Cutting the dication of [4]dendralene into fragments: lower bounds in the Hubbard model

The neutral parent is C₈H₁₀, with the SMILES C=CC(=C)C(=C)C=C. Its eight carbons, numbered in that order, have one π orbital each, and the seven bonds are 1–2–3–4, 5–6, 7–8, 3–5 and 5–7. The Hamiltonian is H = −t Σ hᵢⱼ + U Σ nᵢ↑nᵢ↓, where hᵢⱼ = Σσ (c†ᵢσ cⱼσ + h.c.) hops along a bond. Here t = 1 and U = 2, so energies are in units of t.

We bound E₀, the lowest energy of this finite lattice model with six π electrons, using interacting pieces of at most six atoms.

Bounds are rounded outwards (lower ones down, upper ones up), unless marked “about”. Gaps and percentages come from the printed numbers.

From above, the best determinant found, which breaks spin symmetry with |n↑ − n↓| up to 0.47, gives −6.207 and a Lanczos vector of spin 0 over 3136 determinants gives E₀ ≤ −6.570, with a hopping energy of −7.86. For a lower bound, put xᵢ = nᵢ − 1 and qᵢ = xᵢ²/2. Since Σxᵢ = −2, the on-site terms equal 2Σqᵢ − 2, and any multiple μ(Σxᵢ + 2) can be subtracted. If H is cut into pieces, E₀ is at least the sum of their lowest eigenvalues, each taken over all electron numbers N and spins S (Anderson's bound).

Start with the stars (an atom and its neighbours). A piece that lies inside a larger one is dropped. Each term is shared equally among those of the four pieces that contain it. Here μ = −0.6, which leaves a constant of −0.8. Like pieces share a row.

piece | how many | N, S | energy ≥
−h₁₂ − 0.5h₂₃ + 2q₁ + q₂ + (2/3)q₃ + 0.6x₁ + 0.3x₂ + 0.2x₃ | 2 | 2, 0 | −1.602
−0.5(h₂₃ + h₃₅) − h₃₄ + q₂ + (2/3)(q₃ + q₅) + 2q₄ + 0.3x₂ + 0.2(x₃ + x₅) + 0.6x₄ | 2 | 3, 1/2 | −1.843

So E₀ ≥ −0.8 − 2×1.602 − 2×1.843 = −7.690. The pieces' ground states disagree: ⟨h₂₃⟩ is 0.74 in {2, 3, 4, 5} but 1.08 in {1, 2, 3} (the symmetry-averaged trial state has 1.00), and ⟨q₃⟩ is 0.219 in {2, 3, 4, 5} but 0.350 in {1, 2, 3} (the trial state has 0.219). Moving a little of a term to the piece where it contributes the higher energy raises the sum.

The next table tunes the shares, then adds a free-electron piece that spans the whole graph (its minimum is −Σ|one-electron levels|), and then lets overlapping pieces trade terms Sᵢ·Sⱼ, xᵢxⱼ and longer hops that cancel in the sum. Each entry has its own tuned μ.

pieces | how many | atoms in each | equal | tuned | free piece | trades | gap/hopping energy | seconds
bonds | 7 | 2 | −9.857 | −9.613 | −7.514 | −7.514 | 12% | 0.8
stars | 4 | 3–4 | −7.687 | −7.216 | −7.155 | −6.899 | 4.2% | 1.3
connected triples | 8 | 3 | −8.585 | −7.928 | −7.309 | −7.090 | 6.6% | 1.6
connected sets of four | 10 | 4 | −7.997 | −7.062 | −7.042 | −6.819 | 3.2% | 5.6
bonds with all their neighbours | 3 | 5–6 | −7.571 | −6.802 | −6.802 | −6.631 | 0.78% | 9.6

For the bonds with all their neighbours, the three steps remove 77%, 0% and 17% of the equal shares' gap. Without the free piece, the tuned bonds do worse than simply dropping U, which gives about −8.38.

Here is a whole certificate on the bonds with all their neighbours, with the shares from the column “trades” rounded. Here μ = −1.04, which leaves a constant of 0.08. Copies are images under the symmetry (1↔8, 2↔7, 3↔5, 4↔6). A piece's slack is its mean in the symmetry-averaged trial state less its bound.

piece | copies | N, S | energy ≥ | slack
−0.99h₁₂ + 0.01h₁₃ − 0.01(h₁₅ + h₂₅) − 0.76h₂₃ − 0.1h₂₄ − 0.57h₃₄ − 0.33h₃₅ + 0.05h₄₅ + 2q₁ + 1.98q₂ + 1.25q₃ + 1.2q₄ + 0.01q₅ + 1.03x₁ + 0.95x₂ + 0.54x₃ + 0.58x₄ + 0.02x₅ − 0.01x₂x₃ + 0.01x₂x₄ − 0.02x₂x₅ + 0.05x₃x₄ − 0.03x₃x₅ − 0.04x₄x₅ − 0.08S₂·S₃ + 0.03S₂·S₄ − 0.01(S₂·S₅ + S₃·S₄) − 0.04S₃·S₅ − 0.09S₄·S₅ | 2 | 5, 1/2 | −2.511 | 0.019
−0.24(h₂₃ + h₅₇) + 0.1(h₂₄ + h₆₇) + 0.01(h₂₅ + h₃₇) − 0.01h₂₇ − 0.43(h₃₄ + h₅₆) − 0.33h₃₅ − 0.05(h₃₆ + h₄₅) + 0.02(q₂ + q₇) + 0.74(q₃ + q₅) + 0.8(q₄ + q₆) + 0.09(x₂ + x₇) + 0.47(x₃ + x₅) + 0.46(x₄ + x₆) + 0.01(x₂x₃ + x₅x₇) − 0.01(x₂x₄ + x₆x₇) + 0.02(x₂x₅ + x₃x₇) − 0.05(x₃x₄ + x₅x₆) + 0.06x₃x₅ + 0.04(x₃x₆ + x₄x₅) + 0.08(S₂·S₃ + S₃·S₅ + S₅·S₇) − 0.03(S₂·S₄ + S₆·S₇) + 0.01(S₂·S₅ + S₃·S₄ + S₃·S₇ + S₅·S₆) + 0.09(S₃·S₆ + S₄·S₅) | 1 | 4, 0 | −1.642 | 0.034
−0.01(h₁₂ + h₁₃ + h₃₅ + h₅₈ + h₇₈) + 0.01(h₁₅ + h₂₇ + h₃₈) + 0.01(x₁ + x₃ + x₅ + x₈) | 1 | free | −0.073 | 0.015

So E₀ ≥ 0.08 − 2×2.511 − 1.642 − 0.073 = −6.657. The slacks of all copies add up to 0.087, which is this certificate's gap, and 44% of that lies in the piece on {1, 2, 3, 4, 5} and its image. The best entry in the table of all the cuts gives −6.631 ≤ E₀ ≤ −6.570.